Making a bootstrap see the offset charge of a loop of three Josephson junctions

Superconducting islands 1 and 2 and the ground, 0, are joined by the junctions 1–0 (area 2, two pairs at a time), 1–2 and 2–0. A junction of the default area, 1, has capacitance C and Josephson energy 1, in units of e²/2C. A further capacitance 0.5C joins 1–2. H = 4(n − g)ᵀc⁻¹(n − g) + V, where c is the capacitance matrix in units of C, nⱼ = −i ∂/∂φⱼ counts Cooper pairs, with no cut-off, the offset charges are g = (0.1, 0.5), and
  V = −cos φ₂ − 2 cos 2φ₁ − cos(φ₁ − φ₂).
Bound the ground energy E₀.

Bounds, including those on the charging energy, ε and the shift, are rounded outwards (lower ones down, upper ones up). Gaps and percentages come from the printed numbers.

Here c = [3.5, −1.5; −1.5, 2.5], so the charging energy at g = 0 is (20n₁² + 24n₁n₂ + 28n₂²)/13. With the offsets it is (100n₁² + 120n₁n₂ + 140n₂² − 80n₁ − 152n₂ + 42)/65. With uⱼ = exp(iφⱼ), n − g has the same commutators as n, so squares alone can't prove more than the ground energy at g = 0. But charges are integers, which makes each of these products P nonnegative:
  n₁(n₁ − 1), n₂(n₂ − 1), (n₁ + n₂)(n₁ + n₂ − 1), (n₁ − n₂)(n₁ − n₂ + 1)

Subtracting
  0.3n₂(n₂ − 1)
leaves the charging energy (200n₁² + 240n₁n₂ + 241n₂² − 160n₁ − 265n₂ + 84)/130, which is at least 0.075 for all real n. Its offset can only raise the energy, so E₀ ≥ 0.075 + min ε, where ε is the local energy of any exp F under (200n₁² + 240n₁n₂ + 241n₂²)/130 + V. Take
  F = 0.32 cos φ₂ + 0.26 cos 2φ₁ + 0.41 cos(φ₁ − φ₂)
  ∂₁F = −0.52 sin 2φ₁ − 0.41 sin(φ₁ − φ₂)
  ∂₂F = −0.32 sin φ₂ + 0.41 sin(φ₁ − φ₂)
  ε = (−1125465 − 317504 cos φ₁ − 1057600 cos φ₂ − 1040000 cos 2φ₁ − 341120 cos(φ₁ + φ₂) − 951800 cos(φ₁ − φ₂) + 246784 cos 2φ₂ + 399360 cos(2φ₁ + φ₂) − 399360 cos(2φ₁ − φ₂) + 317504 cos(φ₁ − 2φ₂) + 540800 cos 4φ₁ + 341120 cos(3φ₁ − φ₂) + 337881 cos(2φ₁ − 2φ₂))/2600000
A sum of squares proves ε ≥ −1.47, so E₀ ≥ −1.395. On the charge states (−1, 1), (0, 0), (0, 1), (1, 0), (1, 1),
  H = [18/13, −0.5, 0, 0, −1; −0.5, 42/65, −0.5, 0, 0; 0, −0.5, 6/13, −0.5, 0; 0, 0, −0.5, 62/65, −0.5; −1, 0, 0, −0.5, 34/13],
and the vector (0.4, 0.82, 1, 0.53, 0.24) gives E₀ ≤ −0.21.

Level L imposes ⟨O†O⟩ ≥ 0 on products of up to L of V's exponentials, or up to L − 1 and one charge, and ⟨O†PO⟩ ≥ 0 on products of up to L − 1. The duals are checked exactly. The gap is the distance to the best upper bound, relative to the shift E₀(g) − E₀(0) ≈ 0.0885.

L | free moments | lower bound without P | with P | gap | seconds
1 | 23 | −1.456 | −1.445 | 7.5 | 0.04
2 | 138 | −0.89786 | −0.82795 | 0.55 | 0.9

A trial state with all |nⱼ| ≤ 15 gives E₀ ≤ −0.779. At g = 0, the last bound without P and a similar trial state put E₀(0) in [−0.89786, −0.86823], so the shift lies in [0.0402, 0.1189]. At level 2 the heaviest term with P is about 0.76 O†PO, with P = n₂(n₂ − 1) and O ≈ 1 − 0.1u₂ − 0.1u₂⁻¹ − 0.1u₁u₂⁻¹ − 0.1u₁⁻¹u₂, rounded to tenths and without any smaller terms.

kept at level 2 (selected cases) | lower bound | part of the full gain
no P | −0.89786 | 0%
only ⟨P⟩ ≥ 0 | −0.89529 | 3.7%
only single islands' P | −0.83601 | 88.5%
only P = n₁(n₁ − 1) | −0.89786 | 0%
only P = n₂(n₂ − 1) | −0.83601 | 88.5%
only P = (n₁ + n₂)(n₁ + n₂ − 1) | −0.88129 | 23.7%
everything | −0.82795 | 100%

The last optimum without P has ⟨n⟩ = g, and its least ⟨P⟩ is ⟨n₂(n₂ − 1)⟩ = −0.028, which no integer charge allows.

As the first offset varies:

g₁ | E₀, from level 2 and a trial state
0 | [−0.828, −0.778]
0.2 | [−0.832, −0.784]
0.3 | [−0.835, −0.789]
0.4 | [−0.835, −0.793]